How many s, p, d, f and g electrons does Md³⁴⁺ have?

The mendelevium ion Md³⁴⁺ has 67 electrons and a fixed nucleus, with H = Σᵢ(−½∇ᵢ² − 101/rᵢ) + W (continuum, nonrelativistic, atomic units), where W sums 1/rᵢⱼ over 2211 pairs. Let n count the electrons with orbital angular momentum l. Bound ⟨n⟩ in an exact ground state, of energy E.

Bounds are rounded outwards (lower ones down, upper ones up). The gap and percentages come from the printed numbers.

The Hartree–Fock determinant [Kr] 4d¹⁰ 4f¹⁴ 5s² 5p⁵ ²P° gives E ≤ −31507. So for any number t, a lower bound L on H + tn gives, in the ground state, t⟨n⟩ ≥ L − E ≥ L + 31507. Smearing the 67 electrons to Gaussians of width s lowers their repulsion, and their difference from a screening charge (charges q shaped like exp(−r²/a²)) has a positive Coulomb energy. Dropping that square gives Onsager's inequality W ≥ Σᵢu(rᵢ) − D, with u(r) = maxₛ[Σq erf(r/√(a² + s²))/r − 1/(√(2π)s)] and D = ΣΣqq′/√(π(a² + a′²)). That leaves independent electrons, whose lowest levels we add up. At t = 0, (q, a) = (2.9, 0.018), (11.9, 0.064), (27.4, 0.18), (24.4, 0.37) gives D ≤ 9303.77 (the unrounded sum of self-energies near 186, 883, 1664, 642 and cross terms near 586, 496, 216, 1926, 873, 1833). At a few radii, with one term for each Gaussian and the smeared electron's self-energy last, adding the terms as rounded:

r | best s | u(r) | screened charge 101 − ru
0.01 | 0.011 | 144 + 205 + 171 + 74 − 36 = 558 | 95.4
0.02 | 0.013 | 116 + 199 + 171 + 74 − 31 = 529 | 90.4
0.05 | 0.022 | 57.3 + 167.5 + 166.3 + 73.8 − 18.1 = 446.8 | 78.7
0.1 | 0.035 | 29.0 + 112.7 + 153.3 + 72.3 − 11.4 = 355.9 | 65.4
0.2 | 0.059 | 14.5 + 59.4 + 118.5 + 67.1 − 6.8 = 252.7 | 50.5
0.5 | 0.15 | 5.80 + 23.80 + 54.66 + 45.06 − 2.66 = 126.66 | 37.7
1 | 0.38 | 2.90 + 11.90 + 27.38 + 24.21 − 1.05 = 65.34 | 35.7

Lower bounds on the filled levels of −½∇² − 101/r + u are 1s² −4557.11, 2s² −845.55, 2p⁶ −824.24, 3s² −251.47, 3p⁶ −240.37, 3d¹⁰ −219.05, 4s² −95.48, 4p⁶ −90.05, 4d¹⁰ −79.71, 4f¹⁴ −65.29, 5s² −47.47, 5p⁵ −44.97, so E ≥ −22648.63 − 9303.77 ≥ −31953. That gap, 446 or 1.4% of the upper bound's size, gets divided by t, so t can't be small, while a large t distorts the atom.

The term tn shifts every level of one l by t, so t > 0 bounds the count from below and t < 0 from above. Each time the screening is refitted and the levels are refilled. An l that the determinant leaves empty is only lowered. The table has the best t of a round series, and, if that gives information, a smaller and a larger one.

l | t | L | count
s | 100 | −31232 | ≥ 2.7
s | 200 | −30632 | ≥ 4.3
s | 500 | −29403 | ≥ 4.2
s | −30 | −32287 | ≤ 26.0
s | −70 | −32917 | ≤ 20.2
s | −150 | −35319 | ≤ 25.5
p | 100 | −30417 | ≥ 10.9
p | 200 | −29217 | ≥ 11.4
p | 500 | −27311 | ≥ 8.3
p | −30 | −32680 | ≤ 39.1
p | −70 | −33889 | ≤ 34.1
p | −150 | −37515 | ≤ 40.1
d | 20 | −31553 | ≥ −2.3 (no information)
d | 50 | −30984 | ≥ 10.4
d | 100 | −30484 | ≥ 10.2
d | −20 | −32456 | ≤ 47.5
d | −50 | −33359 | ≤ 37.1
d | −100 | −35417 | ≤ 39.1
f | 20 | −31673 | ≥ −8.3 (no information)
f | 50 | −31503 | ≥ 0.08
f | 100 | −31503 | ≥ 0.04
f | −20 | −32294 | ≤ 39.4
f | −50 | −32942 | ≤ 28.7
f | −100 | −34603 | ≤ 31.0
g | −20 | −31971 | ≤ 23.2
g | −50 | −32276 | ≤ 15.4
g | −100 | −33567 | ≤ 20.6

With the s levels raised by 200, (q, a) = (3.1, 0.019), (12.2, 0.065), (30.4, 0.19), (21, 0.41) gives D ≤ 9225.44 and, per electron, the lower bounds 1s² −4357.86, 2p⁶ −825.13, 2s² −646.74, 3p⁶ −241.94, 3d¹⁰ −220.67, 4p⁶ −91.15, 4d¹⁰ −80.85, 4f¹⁴ −66.56, 3s² −53.06, 5p⁶ −45.40, 5d³ −40.78, so H + tn ≥ −21406.42 − 9225.44 ≥ −30632. Compared with t = 0, the filling has 1 more in 5p and 3 more in 5d, with 2 fewer in 4s and 2 fewer in 5s. Hence the s count is ≥ (−30632 + 31507)/200 ≥ 4.3.

With the p levels lowered by 70, (q, a) = (3.8, 0.021), (15.9, 0.077), (29.8, 0.23), (17, 0.81) gives D ≤ 8022.30 and, per electron, the lower bounds 1s² −4581.99, 2p⁶ −919.30, 2s² −871.01, 3p⁶ −335.25, 3s² −276.25, 3d¹⁰ −244.35, 4p⁶ −178.04, 5p⁶ −124.56, 4s² −113.33, 6p⁶ −101.88, 4d¹⁰ −98.23, 7p⁶ −90.85, 4f³ −85.37, so H + tn ≥ −25866.35 − 8022.30 ≥ −33889. Compared with t = 0, the filling has 1 more in 5p, 6 more in 6p and 6 more in 7p, with 11 fewer in 4f and 2 fewer in 5s. Hence the p count is ≤ (−33889 + 31507)/(−70) ≤ 34.1.

With the f levels raised by 50, (q, a) = (2.8, 0.018), (11.1, 0.06), (20, 0.15), (33, 0.43) gives D ≤ 8425.40 and, per electron, the lower bounds 1s² −4573.00, 2s² −863.70, 2p⁶ −841.78, 3s² −270.02, 3p⁶ −259.06, 3d¹⁰ −238.15, 4s² −106.92, 4p⁶ −101.65, 4d¹⁰ −91.86, 5s² −51.46, 5p⁶ −48.91, 5d¹⁰ −44.26, 5g³ −32.02, so H + tn ≥ −23077.36 − 8425.40 ≥ −31503. Compared with t = 0, the filling has 1 more in 5p, 10 more in 5d and 3 more in 5g, with 14 fewer in 4f. Hence the f count is ≥ (−31503 + 31507)/50 ≥ 0.08.

Taking the best rows, and that each count lies between 0 and 67:

l | determinant | certified
s | 2 + 2 + 2 + 2 + 2 | 4.3 to 20.2
p | 6 + 6 + 6 + 5 | 11.4 to 34.1
d | 10 + 10 | 10.4 to 37.1
f | 14 | 0.08 to 28.7
g | 0 | 0.0 to 15.4

The lower bounds account for 26.18 of the 67 electrons, or 39%. The table shows a positive mean count for s, p, d and f, and leaves that open for g.